H in a harmonic well, odd in z: a lower bound from the local energy, built term by term

An electron moves at distance r from a charge 1 fixed at the origin, and at distance ρ from the z axis. A harmonic trap centred on the origin has frequency 2.5 along z and 0 across. E is the lowest level with angular momentum 0 about the z axis that is odd in z. In atomic units
  H = −∇²/2 + V, with V = 25z²/8 − 1/r.
A large variational calculation gives E ≈ 3.18535 (computed), and the continuum for this symmetry starts at 3.75. The task is to prove a lower bound without a basis set.

The configurations are 0 ≤ ρ ≤ r, and V = −1/r + 25r²/8 − 25ρ²/8. The lowest state is unique and has no nodes beyond those that its symmetry forces, so it is χ times a function of r and ρ, where χ = z. As ∇²χ = 0, ∇²(χf) = χΔf, where Δf = ∇²f + 2∇χ·∇f/χ. Then
  |∇r|² = 1, |∇ρ|² = 1, ∇r·∇ρ = ρ/r, Δr = 4/r, Δρ = 1/ρ.

The local energy of φ = χ exp(−S) is
  W = Hφ/φ = V + ΔS/2 − |∇S|²/2.
For any state ψ of this form, integration by parts gives ⟨ψ|H − W|ψ⟩ = ∫|∇ψ − ψ∇φ/φ|²/2 ≥ 0, so E ≥ inf W (Barta's inequality). Here S must be finite inside the region. It may have cusps, but no kink across a surface, which would add a delta function to W. W is concave in the coefficients of S, so optimizing them is a convex problem with one constraint for each configuration, and only a few constraints are active. Adding a multiple of f to S changes W at the rate Δf/2 − ∇S·∇f. It can raise the best bound by at most its coefficient times the sum of these rates, weighted by the active constraints' Lagrange multipliers. Limits are for ε → 0⁺. Where W diverges, the constraint is that its leading coefficient is not negative, and the rates are those of that coefficient. The rates use the printed coefficients. Multipliers and optimized values are only computed. The multipliers add up to 1, apart from those where W diverges, and negligible ones are left out. “Proved” means that W ≥ the bound, with its denominators cleared, was verified rigorously for all configurations by Bernstein subdivision. Proved bounds are rounded down, and the gaps and their percentages come from the bounds and E as printed.

Start with S = αr, for which
  W = (2α − 1)/r − α²/2 + 25r²/8 − 25ρ²/8.
With α = 0.5, E ≥ −0.2 is proved, which leaves a gap of 3.4 to the computed E.
At the optimum, the active constraints are:
  (1) r = 1/ε, ρ = 1/ε (far away, perpendicular to the axis): W → −α²/2, multiplier 0.75
  (2) r = 1, ρ = 1 (perpendicular to the axis): W = −α²/2 + 2α − 1, multiplier 0.25
Constraint (2) lies on r = ρ, where
  W = (2α − 1)/ρ − α²/2.

Each new term comes from a scan of simple ones, with constants sized from the variational wave function. Every candidate in turn is added, with all the coefficients roughly optimized, and one is picked by how much of the gap it closes, with a penalty for a long Δf. The other candidates shown are sampled afterwards, favouring those that gain, but leaving out any that beat it or nearly tie. Pairs of the candidates shown are tried too, though some may be skipped. A pair is kept only if it looks clearly better than those tried that include the term picked and have no tiny coefficient. The search also tries dropping a term that it added earlier, or changing any constant in it. These tries are reported only when they are adopted.

Round 1. About 80 candidates are tried for a term βf, including these:
  f = ρ²/r, Δf = 4/r − 6ρ²/r³.
  f = ρ³/r, Δf = 9ρ/r − 8ρ³/r³. It makes ε²W → −2β² at r = 1/ε, ρ = 1/ε, so β = 0.
  f = r² − ρ², Δf = 6.
  f = rρ²/(10 + r²), Δf = 4r/(10 + r²) + 8ρ²/(r(10 + r²)) − 22rρ²/(10 + r²)² + 8r³ρ²/(10 + r²)³.
With all the coefficients optimized again:
  f | rates at (1), (2) | weighted sum | best β | bound
  ρ²/r | −0.5, −1.5 | −0.75 | no gain (meaning under about 1% of what is left to gain)
  r² − ρ² | 3, 3 | 3 | 1.0 | 2.8
  rρ²/(10 + r²) | −0.5, 0.33 | −0.29 | −4.5 | 0.0
Keep r² − ρ², so that S = αr + β(r² − ρ²).
With β = 1.01 and α = 0.6, E ≥ 2.81 is proved, which leaves a gap of 0.38.
At the optimum, the active constraints are:
  (1) r = 0.81, ρ = 0 (along the axis): multiplier 0.8
  (2) r = 1/ε, ρ = 1/ε (far away, perpendicular to the axis): W → 3β − α²/2, multiplier 0.2
Constraint (1) lies on ρ = 0, where
  W = (2α − 1)/r + 3β + 25r²/8 − (α + 2βr)²/2.

Round 2. About 80 candidates are tried for a term γf, including these:
  f = ρ, Δf = 1/ρ. It makes εW → γ/2 at r = 1 + ε, ρ = ε, so γ ≥ 0.
  f = ρ³/r. It makes ε²W → −2γ² at r = 1/ε, ρ = 1/ε, so γ = 0.
  f = ln(2 + ρ²), Δf = 8/(2 + ρ²)².
  f = (r² − ρ²)/(3 + r²), Δf = 6/(3 + r²) − 18r²/(3 + r²)² + 18ρ²/(3 + r²)² + 8r⁴/(3 + r²)³ − 8r²ρ²/(3 + r²)³.
  f = ρ⁴/(0.5 + r)⁴, Δf = 16ρ²/(0.5 + r)⁴ − 48ρ⁴/(r(0.5 + r)⁵) + 20ρ⁴/(0.5 + r)⁶.
With all the coefficients optimized again:
  f | rates at (1), (2) | weighted sum | best γ | bound
  ρ | +∞, −0.6 | +∞ | 0.40 | 3.04
  ln(2 + ρ²) | 1, 0 | 0.8 | 0.39 | 3.10
  (r² − ρ²)/(3 + r²) | −0.40, 0 | −0.32 | −0.73 | 3.06
  ρ⁴/(0.5 + r)⁴ | 0, 0 | 0 | no gain
Keep ln(2 + ρ²), so that S = αr + β(r² − ρ²) + γ ln(2 + ρ²).
With γ = 0.4, β = 1.118 and α = 0.5, E ≥ 3.101 is proved, which leaves a gap of 0.084.
At the optimum, the active constraints are:
  (1) r = 1.24, ρ = 0.82 (at 41° to the axis): multiplier 0.66
  (2) r = 2.3, ρ = 2.3 (perpendicular to the axis): multiplier 0.34
  (3) r = ε, ρ = 0 (at the origin, along the axis): εW → 2α − 1, multiplier 0.18

Round 3. About 80 candidates are tried for a term δf, including these:
  f = rρ²/(1 + r²), Δf = 4r/(1 + r²) + 8ρ²/(r(1 + r²)) − 22rρ²/(1 + r²)² + 8r³ρ²/(1 + r²)³.
  f = ρ⁴/(2 + r)³, Δf = 16ρ²/(2 + r)³ − 36ρ⁴/(r(2 + r)⁴) + 12ρ⁴/(2 + r)⁵.
  f = r²/(3 + r²), Δf = 6(15 + r²)/(3 + r²)³.
  f = ρ⁴/r³, Δf = 16ρ²/r³ − 24ρ⁴/r⁵.
  f = ρ²/r.
  f = ρ²/(1 + ρ²), Δf = −4(ρ² − 1)/(1 + ρ²)³.
  f = ln(0.2 + r² − ρ²), Δf = 6/(0.2 + r² − ρ²) − 4r²/(0.2 + r² − ρ²)² + 4ρ²/(0.2 + r² − ρ²)².
With all the coefficients optimized again:
  f | rates at (1), (2), (3) | weighted sum | best δ | bound
  rρ²/(1 + r²) | 0.38, −0.99, 0 | −0.086 | −0.053 | 3.104
  ρ⁴/(2 + r)³ | 0.096, −0.27, 0 | −0.028 | no gain
  r²/(3 + r²) | −0.27, −0.044, 0 | −0.19 | −0.66 | 3.155
  ρ⁴/r³ | 1.6, −2.5, 0 | 0.21 | no gain
  ρ²/r | 0.76, −1.2, 2 | 0.45 | no gain
  ρ²/(1 + ρ²) | −0.20, −0.12, 0 | −0.17 | −0.028 | 3.106
  ln(0.2 + r² − ρ²) | −3.0, 15, 0 | 3.1 | 0.0022 | 3.106
Keep r²/(3 + r²), so that S = αr + β(r² − ρ²) + γ ln(2 + ρ²) + δr²/(3 + r²).
With δ = −0.65, γ = 0.57, β = 1.149 and α = 0.625, E ≥ 3.154 is proved, which leaves a gap of 0.031.
At the optimum, the active constraints are:
  (1) r = 1.73, ρ = 1.49 (at 59° to the axis): multiplier 0.625
  (2) r = 0.57, ρ = 0 (along the axis): multiplier 0.25
  (3) r = 3, ρ = 3 (perpendicular to the axis): multiplier 0.12
  (4) r = 0.86, ρ = 0.69 (at 53° to the axis): multiplier 0.005

Round 4. About 70 candidates are tried for a term ηf, including these:
  f = ρ³/(5 + r), Δf = 9ρ/(5 + r) − 10ρ³/(r(5 + r)²) + 2ρ³/(5 + r)³. It makes ε²W → −2η² at r = 1/ε, ρ = 1/ε, so η = 0.
  f = ρ²/(0.5 + r), Δf = 4/(0.5 + r) − 8ρ²/(r(0.5 + r)²) + 2ρ²/(0.5 + r)³.
  f = ρ³/(0.5 + r), Δf = 9ρ/(0.5 + r) − 10ρ³/(r(0.5 + r)²) + 2ρ³/(0.5 + r)³. It makes ε²W → −2η² at r = 1/ε, ρ = 1/ε, so η = 0.
  f = r²/(1 + r²), Δf = 2(5 + r²)/(1 + r²)³.
  f = ρ²/(1 + ρ), Δf = 4/(1 + ρ) − 5ρ/(1 + ρ)² + 2ρ²/(1 + ρ)³.
  f = ρ⁴/r³.
  f = rρ²/(5 + r), Δf = 4r/(5 + r) + 8ρ²/(r(5 + r)) − 10ρ²/(5 + r)² + 2rρ²/(5 + r)³. It makes ε²W → −2η² at r = 1/ε, ρ = 1/ε, so η = 0.
With all the coefficients optimized again:
  f | rates at (1), (2), (3), (4) | weighted sum | best η | bound
  ρ²/(0.5 + r) | −0.17, 1.9, −1.0, 0.17 | 0.25 | 0.092 | 3.160
  r²/(1 + r²) | −0.27, 1.2, −0.037, 0.33 | 0.13 | 0.0074 | 3.155
  ρ²/(1 + ρ) | −0.31, 2, −0.63, 0.27 | 0.23 | 0.0098 | 3.155
  ρ⁴/r³ | 0.61, 0, −2.2, 0.58 | 0.12 | 0.0066 | 3.155
Keep ρ²/(0.5 + r), so that S = αr + β(r² − ρ²) + γ ln(2 + ρ²) + δr²/(3 + r²) + ηρ²/(0.5 + r).
With η = 0.09, δ = −0.54, γ = 0.4, β = 1.159 and α = 0.606, E ≥ 3.158 is proved, which leaves a gap of 0.027.

In all, S = 0.606r + 1.159(r² − ρ²) + 0.4 ln(2 + ρ²) − 0.54r²/(3 + r²) + 0.09ρ²/(0.5 + r)
gives E ≥ 3.158. The gap is 0.81% of the first one, and 4.8% of the binding energy. Optimized, all the terms give 3.160, and leaving out one that was added earlier would give:
  without r² − ρ²: 0.0
  without ln(2 + ρ²): 3.063
  without r²/(3 + r²): 3.102